Ground-state conditions on ⟨Z⟩ for the spin-1/2 anisotropic XY model in a field on a four-coordinated tetragonal net, J = (1, 0.6), η = 0.5, h = 2

Spins 1/2 with Pauli matrices X, Y, Z sit on an infinite four-coordinated tetragonal net. Its 3D cell has eight sites (A1 to A8), and A8(−1,0,−1) is A8 shifted by (−1,0,−1) cells. Each cell's 16 bonds form two symmetry classes:
class 1, J₁ = 1: A1–A2, A1–A4, A2–A6, A3–A5, A3–A8(−1,0,−1), A4–A6(0,0,2), A5–A7, A7–A8(−1,0,1) (making chains)
class 2, J₂ = 0.6: A1–A8, A1–A8(0,−1,0), A2–A3, A2–A3(1,0,0), A4–A7(0,−1,0), A4–A7(1,−1,0), A5–A6(0,0,1), A5–A6(0,1,1) (making chains)
H = Σ J (XᵢXⱼ + η YᵢYⱼ) − h Σ Zᵢ counts each bond once, with η = 0.5 and h = 2. Bound m, the mean of ⟨Z⟩ over the sites, from both sides, for every periodic state that has the least energy per site, e.

Bounds and ranges are rounded outwards (lower ends down, upper ends up). Widths and percentages come from the printed numbers.

Let x₁, x₂ be the means of ⟨XX⟩ over each class, y₁, y₂ those of ⟨YY⟩ over each class and m that of ⟨Z⟩ over the sites. Then e = x₁ + 0.6 x₂ + 0.5 y₁ + 0.3 y₂ − 2m. A ground state is stationary, ⟨[H, O]⟩ = 0 for any local O. It is also stable, ⟨P†[H, P]⟩ ≥ 0, as no local operator P can lower its energy (Bratteli–Kishimoto–Robinson). Both conditions are linear in the state, so they survive averaging over symmetries.

Call A1 site 0 and its neighbours A2, A4, A8, A8(0,−1,0) sites 1 to 4. Then
  [H, X₀]/2i = −2Y₀ − 0.5 Z₀Y₁ − 0.5 Z₀Y₂ − 0.3 Z₀Y₃ − 0.3 Z₀Y₄
  [H, Y₀]/2i = 2X₀ + Z₀X₁ + Z₀X₂ + 0.6 Z₀X₃ + 0.6 Z₀X₄
For P = aX₀ + ibY₀, stability reads a²(2m − y₁ − 0.6 y₂) + 2ab(−2) + b²(2m − 2x₁ − 1.2 x₂) ≥ 0 for all real a and b. In particular a = ±b gives 4m − y₁ − 0.6 y₂ − 2x₁ − 1.2 x₂ − 4 ≥ 0 and 4m − y₁ − 0.6 y₂ − 2x₁ − 1.2 x₂ + 4 ≥ 0.
Stationarity of Y₀X₁, with equivalent strings merged and A6 as site 5, A3 as site 6 and A3(1,0,0) as site 7, is
  0.5 m + 2x₁ − 2y₁ − 0.5 ⟨Y₀Z₁Y₅⟩ − 0.3 ⟨Y₀Z₁Y₆⟩ − 0.3 ⟨Y₀Z₁Y₇⟩ + ⟨Z₀X₁X₂⟩ + 0.6 ⟨Z₀X₁X₃⟩ + 0.6 ⟨Z₀X₁X₄⟩ = 0.

Any state bounds e from above. These repeat a unit along the given cell vectors, perhaps with commuting or disjoint gates on top, so that interval arithmetic can evaluate them on the infinite lattice.
optimized unit | repeated by | e ≤
eight unentangled spins | (1,0,0) (0,1,0) (0,0,1) | −2.225 + 10⁻⁶
eight spins with 16 commuting gates exp(−iθSᶻSᶻ), one a bond, in local axes | (1,0,0) (0,1,0) (0,0,1) | −2.2267
two 12-site clusters | (1,0,0) (0,1,0) (0,0,3) | −2.2262
two 12-site clusters joined by six 4-site gates | (1,1,−1) (1,0,1) (0,1,1) | −2.2267

The matrix ⟨P†Q⟩ over any list of operators is positive semidefinite in every state. A ground state averaged over symmetries keeps its energy, so entries can be equated under translations and 16 point operations, and many vanish or coincide by spin symmetries and time reversal. Optimizing over the remaining entries, or moments, is a semidefinite program, whose dual certificate is verified in interval arithmetic. The list is centred on A1, with 1 included, and reach is the sum of an operator's sites' distances from the centre, in bonds. This positivity uses X, Y, Z to reach 2 (51); H's own bond strings to reach 1 (8); other Pauli strings on bonds to reach 1 (28); products of spins two steps apart to reach 2 (162). Stability uses X, Y, Z to reach 1 (15); bond strings to reach 1 (36). The equations come from those short products O of two listed operators whose commutator needs no new moment. Each row minimizes and maximizes m, and also e where no trial energy is assumed.
row | constraints | moments | equations | m | width, of the possible 2 | e | seconds for m
1 | positivity, and e at most the unentangled state's | 1269 | 0 | 0.537 to 0.666 | 6.5% | ≥ −2.2317 | 2
2 | positivity, and e at most the best trial state's | 1269 | 0 | 0.547 to 0.657 | 5.5% | ≥ −2.2317 | 2
3 | positivity and stationarity, with no trial state | 1269 | 26 | −0.977 to 0.977 | 98% | −2.2316 to 2.2316 | 2
4 | row 3, and stability for P on one site | 1269 | 26 | 0.527 to 0.977 | 23% | −2.2316 to −2.0048 | 2
5 | row 3, and stability for sums of one-site operators | 1269 | 26 | 0.565 to 0.975 | 21% | −2.2316 to −2.0255 | 2
6 | row 5, with bond strings in those sums | 1269 | 26 | 0.582 to 0.974 | 20% | −2.2316 to −2.0393 | 3
7 | row 6 without stationarity | 1269 | 0 | 0.573 to 0.976 | 20% | −2.2316 to −2.0357 | 2
8 | row 6, and e at most the best trial state's | 1269 | 26 | 0.585 to 0.629 | 2.2% | ≥ −2.2316 | 2
9 | row 8 with longer lists | 3336 | 192 | 0.590 to 0.626 | 1.8% | ≥ −2.2304 | 46

Row 9 takes H's own bond strings to reach 3 (32); three-spin products to reach 2 (162) for positivity and X, Y, Z to reach 2 (51) for stability. The trial energy alone (row 2) leaves a window of 0.11, stability and stationarity alone (row 6) leave 0.392, and together (row 8) they leave 0.044. With no wavefunction at all, the conditions prove e ≤ −2.0393, which is weaker than even the unentangled state.

The rows' certificates aren't printed. Row 9 gives the best lower bound on e, and a trial state the best upper one. So −2.2304 ≤ e ≤ −2.2267. Diagonalizing 16 sites with periods (1,1,0) (1,−1,0) (0,0,1) gives an uncertified −2.2272.
The result is 0.590 ≤ m ≤ 0.626, from row 9. The unentangled state has 0.625, and the best trial state has 0.613. Row 8 also bounds other symmetry-averaged means:
mean | proved range
x₁ | −0.630 to −0.591
x₂ | −0.633 to −0.591
y₁ | −0.070 to −0.017
XX on A1–A3(1,0,0) (2 steps apart) | 0.589 to 0.640
XX on A1–A3 (2 steps apart) | 0.589 to 0.640
XX on A1–A2(0,0,1) (3 steps apart) | −0.669 to −0.556

At other fields, row 6 needs no trial state to give:
h | m | e | width of e's range, relative to its lower end
0.5 | −0.165 to 0.631 | −1.6798 to −0.5797 | 65%
1 | 0.102 to 0.882 | −1.7860 to −1.0231 | 43%
1.5 | 0.371 to 0.956 | −1.9693 to −1.5315 | 22%
2.5 | 0.797 to 0.984 | −2.5856 to −2.5330 | 2.0%
3 | 0.952 to 0.989 | −3.0410 to −3.0289 | 0.40%
4 | 0.991 to 0.995 | −4.0242 to −4.0220 | 0.055%